Quantum free energy of a well with a radial sextic term at T = 1/3

With ħ and Boltzmann's constant 1, H = (p_x² + p_y²)/2 + V on the whole plane, and V = (1/2)y² + (1/8)(x² + y²)³. Bound F = −T ln Z, where Z = tr e^(−H/T).

Bounds are rounded outwards (lower ones down, upper ones up), and the gaps between them come from the printed numbers, unless stated otherwise.

Expanded, V = (1/8)x⁶ + (3/8)x⁴y² + (3/8)x²y⁴ + (1/8)y⁶ + (1/2)y².

Take a Gaussian state centred at 0 with covariances [7/20, 0; 0, 3/10] in position and [3/4, 0; 0, 7/8] in momentum. By Wick, ⟨x⁶⟩ ≈ 0.6431, ⟨x⁴y²⟩ ≈ 0.11025, ⟨x²y⁴⟩ ≈ 0.0945, ⟨y⁶⟩ ≈ 0.4050 and ⟨y²⟩ ≈ 0.3000, so ⟨H⟩ ≈ 0.81250 + 0.08039 + 0.04134 + 0.03544 + 0.05063 + 0.15000 ≈ 1.1703. The covariances' product has eigenvalues (n + ½)² = 21/80, 21/80, and those Bose occupations give the entropy S = Σ[(n + 1)ln(n + 1) − n ln n] ≈ 0.1334. Any state has ⟨H⟩ − TS ≥ F (Gibbs–Bogoliubov), so F ≤ 1.1259.

Oscillator states |n,m⟩ of frequencies 3/2 and 7/4 have ⟨H⟩ ≈ 0.0925926n³ + 0.142857n²m + 0.122449nm² + 0.0583090m³ + 0.210317n² + 0.265306nm + 0.148688m² + 1.06784n + 1.40999m + 1.13486, whose lowest values are 1.135, 2.506, 2.752, 4.653, 4.853, 5.016. By Peierls's inequality their Boltzmann factors sum to at most Z, so all those with n, m ≤ 17 together give F ≤ 1.1269.

From below, V = (3/8)x² + (7/8)y² − 1/4 + P with P = ((1/8)x² + (1/8)y² + 1/4)(x² + y² − 1)² ≥ 0. Dropping P lowers every level, and leaves a harmonic well with floor −1/4 and ω² = 3/4, 7/4. The floor plus Σ T ln(2 sinh(ω/2T)), about −0.2500 + 0.4072 + 0.6551, gives F ≥ 0.8123.

Golden–Thompson, tr e^(A+B) ≤ tr e^A e^B, puts F above its classical value: Z ≤ (T/2π) ∫e^(−V/T). The first factor is 0.053052, and interval arithmetic puts the integral at most 2.6115, so F ≥ 0.6588.

Jensen's inequality for paths about their centroid (Feynman–Hibbs) smears V with variance 1/(12T) = 1/4 into (1/8)x⁶ + (3/8)x⁴y² + (3/8)x²y⁴ + (1/8)y⁶ + (9/16)x⁴ + (9/8)x²y² + (9/16)y⁴ + (9/16)x² + (17/16)y² + 7/32. The same formula then bounds Z from below, with an integral of at least 0.4904, so F ≤ 1.2164.

Another split, picked for its gap in a larger basis, is V = (8/3)x² + (19/6)y² − 128/27 + P with P = ((1/8)x² + (1/8)y² + 2/3)(x² + y² − 8/3)². Now keep P, and let Π project on the harmonic well's states of few quanta. The levels of ΠHΠ bound F from above. Replacing P by the smaller PΠ(ΠPΠ)⁻¹ΠP (Bazley–Fox) bounds it from below, and changes only finitely many harmonic levels, so the rest sum exactly. Gaps are relative to the estimated mean energy above V's minimum, Δ ≈ 1.14.
quanta | states | F ≥ | F ≤ | gap/Δ | time
1 | 3 | 0.854 | 1.351 | 44% | <0.01 s
2 | 6 | 1.078 | 1.099 | 1.8% | <0.01 s
4 | 15 | 1.0828 | 1.0904 | 0.67% | <0.01 s
6 | 28 | 1.08470 | 1.08539 | 0.061% | <0.01 s
8 | 45 | 1.08479 | 1.08509 | 0.026% | 0.01 s
12 | 91 | 1.084849 | 1.084863 | 0.0012% | 0.03 s
16 | 153 | 1.0848508 | 1.0848515 | 6.1×10⁻⁵% | 0.07 s
With 15 states the first levels lie in [1.093, 1.101], [2.35, 2.39], [2.65, 2.68], [4.06, 4.17], [4.18, 4.26], [4.64, 4.74]. With the first split, 45 states would leave an unrounded gap of 0.81% of Δ.

These are the bounds on F over a range of temperatures, with each simple method's parameters chosen anew.
T | harmonic: F ≥ | classical: F ≥ | 153 states | Gaussian: F ≤ | Peierls: F ≤ | Hibbs: F ≤
2/3 | 0.566 | 0.619 | [0.936, 0.937] | 1.009 | 1.002 | 0.973
1/3 | 0.812 | 0.658 | [1.084, 1.085] | 1.126 | 1.127 | 1.217
1/6 | 0.843 | 0.509 | [1.094, 1.095] | 1.132 | 1.133 | 1.874
1/12 | 0.844 | 0.347 | [1.095, 1.096] | 1.132 | 1.133 | 7.158